The low levels of He₂H₆⁹⁺ as a piece of the triangular lattice

Nuclei 1–8, of charges 2, 1, 1, 1, 1, 1, 1, 2, are fixed in the xy plane at (0,2), (1,1), (3,1), (3,3), (4,0), (4,2), (6,2) and (7,1), with x in units of 0.5 and y in units of 0.5√3. An electron in ℝ³, at distances r₁, …, r₈ from them, has H = −½Δ − 2/r₁ − 1/r₂ − … − 1/r₇ − 2/r₈ in atomic units. Which levels lie below −3.5912, and in what order?

Bounds are rounded outwards (lower ones down, upper ones up). Gaps come from the printed bounds.

The point group C₂h makes the sites within {1,8}, {2,7}, {3,6} and {4,5} equivalent. Its 4 symmetry sectors are named here by a function that belongs to each, about the centroid, (s) being the invariant one. The second level of (s) is called 2(s). One s orbital on each of the 8 sites spans 4×(s) and 4×(x), and the 24 p orbitals span 8×(s), 8×(x), 4×(z) and 4×(xz).

The table gives the distances Rᵢⱼ and, from their unrounded values, the potential of the other charges Zⱼ and ⟨H⟩ (rounded up) in each nucleus's own 1s orbital.
site | to 1 | to 2 | to 3 | to 4 | to 5 | to 6 | to 7 | to 8 | Σ Zⱼ/Rᵢⱼ | 1s energy
1 | 0 | 1 | 1.73 | 1.73 | 2.65 | 2 | 3 | 3.61 | 3.92 | −5.85
2 | 1 | 0 | 1 | 2 | 1.73 | 1.73 | 2.65 | 3 | 5.70 | −5.24
3 | 1.73 | 1 | 0 | 1.73 | 1 | 1 | 1.73 | 2 | 6.31 | −5.74
4 | 1.73 | 2 | 1.73 | 0 | 2.65 | 1 | 1.73 | 2.65 | 4.94 | −4.92

By Birman–Schwinger, the levels below −(2.68)²/2 are as many as the eigenvalues above 2.68 of Σ ZᵢPᵢₙ/n, where Zᵢ is site i's charge and Pᵢₙ projects on its shell n of Sturmians (hydrogen orbitals with exponent 2.68) in the inner product of −½Δ + 3.5912. Past shell N, replacing 1/n by 0 can only lower that count, and by 1/(N+1) only raise it. The larger count is finite once 10/(N+1) < 2.68, from N = 3 on. Interval arithmetic gives these numbers of levels in each sector, and of states in all:
N | (s) | (x) | (z) | (xz) | states | time
2 | ≥1 | ≥0 | ≥0 | ≥0 | ≥1 | 6 ms
3 | 1–15 | 1–13 | 0–5 | 0–5 | 2–38 | 20 ms
4 | 2–6 | 2–6 | 1–2 | 0–2 | 5–16 | 30 ms
6 | 4 | 2–3 | 1 | 0–1 | 7–9 | 80 ms
8 | 4 | 3 | 1 | 1 | 9 | 0.3 s
So exactly 9 states, not counting spin, lie below −3.5912.

Moving the exponent from 2.68 until a count changes encloses each level E.
level | N=4 (0.2 s) | N=6 (0.4 s) | N=10 (3.1 s) | functions | last gap/(−E)
1(s) | [−7.28, −5.99] | [−6.87, −6.67] | [−6.809, −6.777] | 880 | 0.5%
2(s) | [−6.52, −4.06] | [−5.93, −4.92] | [−5.68, −5.51] | 880 | 3%
3(s) | [−4.99, −2.90] | [−4.47, −4.01] | [−4.377, −4.332] | 880 | 1%
4(s) | [−4.46, −2.78] | [−4.05, −3.76] | [−3.985, −3.955] | 880 | 0.8%
1(x) | [−7.17, −4.87] | [−6.46, −5.76] | [−6.26, −6.15] | 880 | 2%
2(x) | [−5.69, −4.29] | [−5.42, −5.21] | [−5.368, −5.342] | 880 | 0.5%
3(x) | [−5.22, −2.50] | [−4.62, −3.48] | [−4.35, −4.17] | 880 | 4%
1(z) | [−4.61, −3.74] | [−4.475, −4.379] | [−4.4619, −4.4569] | 660 | 0.1%
1(xz) | [−4.14, −2.55] | [−3.79, −3.49] | [−3.741, −3.721] | 660 | 0.5%
Of 27 pairs of levels in different sectors, these columns order 8, 19 and 26. N = 10 proves 1(s) < 1(x) < 2(s) < 2(x) < 1(z) < (3(s), 3(x), overlapping) < 4(s) < 1(xz).

The counts are also what Lehmann's method needs. If (H−λ)(H+3.5912) is negative on the span of m independent trial functions of a sector, the top m of its counted levels lie above λ. With Ritz's upper bounds, even-tempered s, p, d and f Gaussians of that symmetry give
1(s) in [−6.796945, −6.796918], 2(s) in [−5.615717, −5.615682], 3(s) in [−4.363079, −4.362988] and 4(s) in [−3.97517, −3.97492] (428 functions, 36 s);
1(x) in [−6.218957, −6.218917], 2(x) in [−5.358298, −5.358258] and 3(x) in [−4.28281, −4.28263] (428 functions, 35 s).
Taking the better of each pair of bounds, 1(s) < 1(x) < 2(s) < 2(x) < 1(z) < 3(s) < 3(x) < 4(s) < 1(xz).

The first excitation, to 1(x), costs between 0.577 and 0.579.

With all lengths times 2, N = 10 gives 1(s) in [−4.29, −3.79], 1(x) in [−4.29, −3.66], 2(s) in [−3.77, −3.56], 2(x) in [−3.421, −3.321], 1(z) in [−2.741, −2.728], 3(s) in [−3.1, −2.9], 3(x) in [−3.18, −3.01], 4(s) in [−2.84, −2.72] and 1(xz) in [−2.499, −2.442]. So on the way 1(z) crosses 3(s) and 1(z) crosses 3(x).